Rotational levels of ²³Na⁶³Cu up to J = 80

For the ¹Σ⁺ state of ²³Na⁶³Cu, let ρ = r/(2.582 Å) > 0 be the scaled bond length and z = 1 − 1/ρ. At rotational quantum number J, in cm⁻¹,

H_J = 0.1502(−d²/dρ² + J(J + 1)/ρ²) + V, V = 70700z² − 31000z³ − 18000z⁴ − 15000z⁵ + 660000z⁶.

The constant B = 0.1502 belongs to the reduced mass 16.838 u. V was fitted to CCSD(T)/def2-TZVPP energies from 2.22 to 3.10 Å (rms error 0.6 cm⁻¹ about its unrounded minimum) and made to keep a single well outside that range; the rounded numbers define H_J.

Bound the lowest eigenvalue E(J) for J ≤ 80, and the rotational constant B₀ = 0.1502⟨1/ρ²⟩ of the J = 0 state. All claims are about this model, not about experiment.

Bounds, including the coefficients of linear ones, the range of B₀'s percentage change and any figure marked "at least", are rounded outwards (lower ones down, upper ones up). Gaps and percentages come from the printed numbers.

By Sturm's theorem V ≥ 64230(z − 0.00013)² − 0.02 for all z < 1. The right side is Kratzer's potential, 64230/ρ² − 128443.3/ρ + 64213.28. Its 1/ρ² term joins the centrifugal one, leaving a Coulomb problem at any J. With g = 64230/0.1502 = 427629.827 and n = ½ + √(g + (J + ½)²),

E(J) ≥ 64230·0.99987²·(1 − g/n²) − 0.02.

At J = 0, n = 654.434306 and E ≥ 98.1; at J = 80, n = 659.370304 and E ≥ 1054.4. The curve 64000z², also under V and with its own g = 426098.535, gives a lower bound β on the next level when n is raised by 1.

Trial functions ρ^p exp(−bρ) have rational moments. For J = 0 take p = 686.3 and b = 685, so that (1372.6 − k)⟨zᵏ⁺¹⟩ = (2.6 − 2k)⟨zᵏ⟩ + k⟨zᵏ⁻¹⟩ and ⟨z⟩ = 0.00189, ⟨z²⟩ = 0.000729904, ⟨z³⟩ = 2.02×10⁻⁶, ⟨z⁴⟩ = 1.59×10⁻⁶, ⟨z⁵⟩ = −3.89×10⁻¹⁰ and ⟨z⁶⟩ = 5.83×10⁻⁹. The kinetic energy is 0.1502·685²/1371.6 = 51.3835 and ⟨V⟩ = 51.6042 − 0.0626 − 0.0287 + 6×10⁻⁶ + 0.0038. The sum ε, rounded up below, is an upper bound, and with the variance σ² Temple's lower bound is ε − σ²/(β − ε).

J | Kratzer's bound | p | b | ε | σ² | β | Temple's bound
0 | 98.1 | 686.3 | 685 | 102.901 | 2.28 | 293.1 | 102.888
20 | 160.9 | 685.9 | 684 | 165.730 | 2.32 | 355.7 | 165.717
40 | 342.8 | 685.7 | 682 | 347.600 | 2.25 | 536.8 | 347.587
60 | 641.7 | 686.65 | 680 | 646.659 | 2.22 | 834.4 | 646.646
80 | 1054.4 | 684.7 | 674 | 1059.872 | 2.17 | 1245.3 | 1059.859

At J = 80 the gap between the bounds, relative to the rotational energy 957.0, is 0.57% with Kratzer's curve (200 ms) and 0.0014% with Temple's (50 ms, given β). Mixing in the powers ρ^(p−2) to ρ^(p+2) gives [1059.867778, 1059.867779], or 1.0×10⁻⁷% (3 ms, given β, p and b), and with ρ^(p−4) to ρ^(p+4) the gap is 1.0×10⁻⁷% (5 ms). Those nine functions give 102.896546 ≤ E(0) ≤ 102.896547, 165.726116 ≤ E(20) ≤ 165.726117, 347.595660 ≤ E(40) ≤ 347.595661, 646.654502 ≤ E(60) ≤ 646.654503 and 1059.867778 ≤ E(80) ≤ 1059.867779.

H_J is linear in λ = J(J + 1), so E is a minimum of linear functions and concave in λ. It lies above the chord from λ = 0 to 6480, and below the line given by the J = 0 trial function, whose ⟨1/ρ²⟩ is 1370²/(1372.6·1371.6). For all 81 values of J at once,

102.896 + 0.14768λ ≤ E(J) ≤ 102.901 + 0.149741λ.

At J = 40 (λ = 1640) this reads 345.0912 ≤ E ≤ 348.47624. The chord loses 2.5 there, against 4.8 for Kratzer's curve.

B₀ is the slope at λ = 0, so it lies between the slopes of the chords on either side. The operator is just as well defined for the unphysical λ = ±¼. Thirteen functions give E ≥ 102.859114713 at λ = −¼, E ≤ 102.896546697 at 0 and E ≥ 102.933978640 at ¼, so 0.14972777 ≤ B₀ ≤ 0.14972794. Zero-point motion thus changes the rotational constant of ²³Na⁶³Cu by −0.3145% to −0.3142%. Dunham's first-order estimate, with ω = 2√(0.1502·70700) and a₁ = −31000/70700 − 2, is B + 3B²(1 + a₁)/ω = 0.149727624, too low by at least 1.4×10⁻⁷.

Concavity also makes the rigid rotor E(0) + B₀λ an upper bound. Its certified excess, beside the usual centrifugal estimate (0.1502²/70700)λ², is:

J | excess | estimate
20 | [0.056092, 0.056166] | 0.056288
40 | [0.85442, 0.85471] | 0.85824
60 | [4.24568, 4.24631] | 4.2745
80 | [13.2647, 13.2659] | 13.399

At J = 80 the estimate is too high by at least 0.13.

Gaps and ratios use the printed bounds unless stated. Intermediate decimals and uncertified values are each rounded from full precision.